Temple's bound for Li₅H₅¹⁹⁺ as a pentagonal antiprism

Nuclei 1–5 (charge 1) are at height z = 0.5, 0.85 from the z axis, at azimuths 0°, 72°, …, 288°; nuclei 6–10 (charge 3) are at height z = −0.5, 0.85 from the z axis, at azimuths 36°, 108°, …, 324°. They are held fixed. An electron in ℝ³, at distances r₁, …, r₁₀ from them, has H = −½Δ − 1/r₁ − … − 1/r₅ − 3/r₆ − … − 3/r₁₀ in atomic units. We enclose its ground energy E from a trial function's mean ⟨H⟩ and variance σ².

Bounds are rounded outwards (lower ones down, upper ones up), and gaps come from the printed numbers. Each basis's ⟨H⟩ and Eckart's numerator are rounded up, and ρ and Eckart's denominator down.

The point group C₅v makes the sites within {1–5} and {6–10} equivalent. The distances, which the sums use unrounded, are
site | to 1–5 | to 6–10 | others' charge/distance, summed | ⟨H⟩ in its 1s orbital
1 | 0.999 (×2), 1.62 (×2) | 1.13 (×2), 1.70 (×2), 1.97 | 13.6 | −11.8
6 | 1.13 (×2), 1.70 (×2), 1.97 | 0.999 (×2), 1.62 (×2) | 13.2 | −17.6

The ground state has no node, so the group leaves it unchanged, and all trial functions below are invariant too. If ρ is at most the next level of that symmetry, then ⟨(H−E)(H−ρ)⟩ ≥ 0, so E ≥ ⟨H⟩ − σ²/(ρ − ⟨H⟩) once ⟨H⟩ < ρ. Birman–Schwinger with N Sturmian shells on each of the 10 sites and a bounded tail certifies these floors under the first three such levels:
N | lowest | second | third | time
2 | −37.7 | −27.0 | −26.5 | 30 ms
4 | −22.1 | −16.7 | −15.3 | 30 ms
6 | −20.1 | −15.2 | −13.9 | 40 ms
8 | −19.9 | −15.0 | −13.7 | 0.1 s
12 | −19.8 | −15.0 | −13.6 | 0.9 s
15 | −19.73 | −14.95 | −13.50 | 3.8 s
So take ρ = −15.

As a first trial function u, add up
e^(−3rᵢ²) for i = 1–5;
10e^(−3rᵢ²) + 8e^(−20rᵢ²) for i = 6–10.
With T = −½Δ and V = T − H, normalized u has ⟨T⟩ = 3.62, ⟨V⟩ = 22.62, ‖Tu‖² = 55.3, 2⟨Tu,Vu⟩ = 247.6 and ⟨V²⟩ = 576.9. So ⟨H⟩ is in [−19.00, −18.99] and σ² = ‖Hu‖² − ⟨H⟩² ≈ 55.3 − 247.6 + 576.9 − 360.8, from unrounded integrals, is at most 23.9, which gives E ≥ −19.00 − 23.9/3.99 ≥ −25.0.

Now give each site Gaussians with exponents 0.15×2.5ʲ, j = 0–31 for s, 1–10 for p, 1–6 for d and 2–4 for f, and keep their combinations of that symmetry; the interval integrals take 22 s. Temple uses the Ritz vector, and Lehmann's bound is Temple's maximized over the basis, which grows in j or in angular momentum, whichever gives the smaller σ². The split is the percentage of σ² within 0.05 of a site, from 0.05 to 0.5, and beyond 0.5 (uncertified).
basis | size | ⟨H⟩ | σ² ≤ | split | Temple | Lehmann | its gap/(−E)
s, j≤3 | 8 | −18.61 | 23.2 | 31/49/20 | −25.1 | −24.2 | 28%
sp, j≤3 | 20 | −19.25 | 16.1 | 38/52/10 | −23.1 | −21.7 | 12%
sp, j≤6 | 38 | −19.65 | 12.9 | 85/12/3 | −22.5 | −21.2 | 7.9%
sp, j≤10 | 62 | −19.672 | 3.12 | 82/5/13 | −20.34 | −20.26 | 3.0%
sp, j≤15 | 72 | −19.672 | 0.819 | 35/16/49 | −19.85 | −19.82 | 0.75%
spd, j≤15 | 108 | −19.7042 | 0.289 | 93/2/5 | −19.766 | −19.758 | 0.27%
spd, j≤20 | 118 | −19.70429 | 0.0482 | 58/13/29 | −19.7146 | −19.7137 | 0.048%
spd, j≤25 | 128 | −19.70429 | 0.0238 | 14/26/60 | −19.7094 | −19.7087 | 0.022%
spdf, j≤25 | 152 | −19.704935 | 0.00496 | 57/15/28 | −19.70599 | −19.70593 | 0.0050%
spdf, j≤31 | 164 | −19.704935 | 0.00238 | 10/31/59 | −19.70545 | −19.70539 | 0.0023%
In the last row Temple's bound is 0.00238/4.70 ≈ 0.00051 under ⟨H⟩, and beats the Sturmian floor −19.73.

Raising the top exponent from 139698 to 1.4×10⁷ divides σ² by 6.0 and lifts Temple's bound by 0.051, while the unrounded ⟨H⟩ moves by 7×10⁻⁸. A missing cusp costs variance in proportion to (charge × ψ)² at the site. The best ψ has |ψ| = 0.091 at {1–5} and |ψ| = 1.1 at {6–10}, which, counting every site, predicts shares of <1% and 100%; within 0.05 of the sites, the row spd, j≤15 has <1% and 100%. In the row sp, j≤6, Lehmann's vector cuts Temple's error, measured from −19.704935, 1.9-fold although only 78% of it is the wanted state; 17% is the last row's second Ritz state, at −14.9.

Leaving out some of the 164 functions moves the two unrounded bounds as follows:
left out | ⟨H⟩ rises by | Lehmann falls by
j>10 | 6.7×10⁻⁵ | 0.21
exponents up to 0.375 | 3.9×10⁻⁶ | 1.9×10⁻⁵
p | 0.020 | 0.10
d | 0.010 | 0.026
f | 0.00064 | 0.0028
those on {1–5} | 0.0011 | 0.0029
those on {6–10} | 0.58 | 1.1

The second level's floor from N = 2, −27.0, is under E itself and can't serve as ρ. With ρ = −16.7 from N = 4, Temple's last gap would be 0.00079 in place of 0.00051. Ignoring symmetry, ρ couldn't exceed the first excited level, about −18.01 (uncertified), which would widen the gap at least 2.7-fold. Lehmann's method with two levels under ρ = −13.5 gives E ≥ −19.70527. Its floor for the second level of this symmetry, with the second Ritz value, puts that level in [−14.9462, −14.9403], which is [4.7587, 4.7650] above E. By Eckart's inequality, at most (⟨H⟩ − E)/(ρ − E) ≤ 0.00034/4.70 ≤ 7.3×10⁻⁵ of the last Ritz vector's squared norm lies outside the true state. Altogether −19.70527 ≤ E ≤ −19.704935.